Cutting a C₂₃H₁₇ anion with four hexagons into fragments: lower bounds in the Hubbard model

The neutral parent is C₂₃H₁₇, with the SMILES [CH2]C(=Cc1c2ccccc2cc2ccccc12)c1ccccc1. Its 23 carbons, numbered in that order, have one π orbital each, and the 26 bonds are 1–2–…–17, 18–19–20–21–22–23, 2–18, 4–17, 5–10, 12–17 and 18–23. The Hamiltonian is H = −t Σ hᵢⱼ + U Σ nᵢ↑nᵢ↓, where hᵢⱼ = Σσ (c†ᵢσ cⱼσ + h.c.) hops along a bond. Here t = 1 and U = 2, so energies are in units of t.

We bound E₀, the lowest energy of this finite lattice model with 24 π electrons, using interacting pieces of at most six atoms.

Bounds are rounded outwards (lower ones down, upper ones up, after a tiny safety margin that can shift even round values), unless marked “about”. Gaps and percentages come from the printed numbers.

From above, the best determinant found, which breaks spin symmetry with |n↑ − n↓| up to 0.46, gives −18.689 and a matrix-product state of bond dimension 300 gives E₀ ≤ −20.161, with a hopping energy of −29.7. For a lower bound, put xᵢ = nᵢ − 1 and qᵢ = xᵢ²/2. Since Σxᵢ = 1, the on-site terms equal 2Σqᵢ + 1, and any multiple μ(Σxᵢ − 1) can be subtracted. If H is cut into pieces, E₀ is at least the sum of their lowest eigenvalues, each taken over all electron numbers N and spins S (Anderson's bound).

Start with the bonds. Each term is shared equally among those of the 26 pieces that contain it. Here μ = 2.4, which leaves a constant of 3.4. Like pieces share a row.

piece | how many | N, S | energy ≥
−h₁₂ + 2q₁ + (2/3)q₂ − 2.4x₁ − 0.8x₂ | 1 | 3, 1/2 | −2.037
−h₂₃ + (2/3)q₂ + q₃ − 0.8x₂ − 1.2x₃ | 10 | 2, 0 | −1.653
−h₂,₁₈ + (2/3)(q₂ + q₁₈) − 0.8(x₂ + x₁₈) | 5 | 2, 0 | −1.695
−h₆₇ + q₆ + q₇ − 1.2(x₆ + x₇) | 10 | 3, 1/2 | −1.701

So E₀ ≥ 3.4 − 2.037 − 10×1.653 − 5×1.695 − 10×1.701 = −40.652. The pieces' ground states disagree: ⟨q₂⟩ is 0.144 in {1, 2} but 0.209 in {2, 18} (the symmetry-averaged trial state has 0.191). Moving a little of a term to the piece where it contributes the higher energy raises the sum.

The next table tunes the shares, then adds a free-electron piece that spans the whole graph (its minimum is −Σ|one-electron levels|), and then lets overlapping pieces trade terms Sᵢ·Sⱼ, xᵢxⱼ and longer hops that cancel in the sum. Each entry has its own tuned μ. A piece that lies inside a larger one is dropped. A linking piece is a bond that those rings miss, with its neighbours if that makes at most six.

pieces | how many | atoms in each | equal | tuned | free piece | trades | gap/hopping energy | seconds
bonds | 26 | 2 | −39.25 | −39.02 | −26.72 | −26.72 | 22% | 1.1
stars (an atom and its neighbours) | 22 | 3–4 | −24.70 | −23.11 | −22.95 | −22.65 | 8.4% | 2.0
connected triples | 36 | 3 | −27.13 | −26.03 | −23.89 | −23.56 | 11% | 2.8
hexagons with linking pieces | 7 | 5–6 | −23.41 | −22.36 | −21.80 | −21.50 | 4.5% | 14
connected sets of four | 57 | 4 | −27.50 | −22.70 | −22.57 | −21.73 | 5.3% | 17
bonds with all their neighbours | 25 | 4–6 | −24.85 | −22.47 | −22.35 | −21.17 | 3.4% | 23

For the bonds with all their neighbours, the three steps remove 51%, 3% and 25% of the equal shares' gap. Without the free piece, the tuned bonds do worse than simply dropping U, which gives about −31.24.

Here is a whole certificate on the hexagons with linking pieces, with the shares from the column “free piece” rounded. Here μ = 0.6, which leaves a constant of 1.6. One piece is left with no terms. Copies are images under the symmetries of H. A piece's slack is its mean in the symmetry-averaged trial state less its bound.

piece | copies | N, S | energy ≥ | slack
−0.9(h₁₂ + h₂,₁₈) − 0.75h₂₃ − 0.4(h₁₈,₁₉ + h₁₈,₂₃) + 2q₁ + 1.95q₂ + q₃ + 1.55q₁₈ − 0.6x₁ − 0.5x₂ − 0.25x₃ − 0.05x₁₈ | 1 | tie, 6 to 8 electrons | −2.736 | 0.208
−0.1h₂₃ − 0.6h₃₄ − 0.4(h₄₅ + h₄,₁₇) + 0.05q₂ + q₃ + 1.95q₄ + 0.2(q₅ + q₁₇) − 0.05(x₂ + x₅ + x₁₇) − 0.3x₃ − 0.35x₄ | 1 | 6, 1 | −1.155 | 0.201
−0.1(h₅,₁₀ + h₁₂,₁₇) − 0.4(h₁₀,₁₁ + h₁₁,₁₂) + 0.05q₄ + 0.15(q₅ + q₁₇) + 0.65(q₁₀ + q₁₂) + 2q₁₁ − 0.05(x₄ + x₅ + x₁₇) − 0.1(x₁₀ + x₁₂) − 0.5x₁₁ | 1 | 8, 0 | −0.752 | 0.287
−0.65h₅₆ − 0.3h₅,₁₀ − 0.9h₆₇ − 0.95(h₇₈ + h₈₉) − 0.55h₉,₁₀ + 1.65q₅ + 2(q₆ + q₇ + q₈ + q₉) + 1.35q₁₀ − 0.5(x₅ + x₁₀) − 0.6(x₆ + x₇ + x₈ + x₉) | 2 | 6, 0 | −3.502 | 0.252
−0.55(h₁₈,₁₉ + h₁₈,₂₃) − (h₁₉,₂₀ + h₂₀,₂₁ + h₂₁,₂₂ + h₂₂,₂₃) + 0.45q₁₈ + 2(q₁₉ + q₂₀ + q₂₁ + q₂₂ + q₂₃) − 0.55x₁₈ − 0.6(x₁₉ + x₂₀ + x₂₁ + x₂₂ + x₂₃) | 1 | 6, 0 | −4.578 | 0.097
−0.1(h₁₂ + h₂,₁₈ + h₆₇ + h₁₅,₁₆) − 0.15h₂₃ − 0.4h₃₄ − 0.6(h₄₅ + h₄,₁₇ + h₅,₁₀ + h₁₀,₁₁ + h₁₁,₁₂ + h₁₂,₁₇) − 0.35(h₅₆ + h₁₆,₁₇) − 0.05(h₇₈ + h₈₉ + h₁₃,₁₄ + h₁₄,₁₅ + h₁₈,₁₉ + h₁₈,₂₃) − 0.45(h₉,₁₀ + h₁₂,₁₃) − 0.05(x₂ + x₃) − 0.2x₄ − 0.1x₁₁ | 1 | free | −7.260 | 0.427

So E₀ ≥ 1.6 − 2.736 − 1.155 − 0.752 − 2×3.502 − 4.578 − 7.260 = −21.885. The slacks of all copies add up to 1.724, which is this certificate's gap, and 29% of that lies in the piece on {5, 6, 7, 8, 9, 10} and its image. The best entry in the table of all the cuts gives −21.17 ≤ E₀ ≤ −20.161.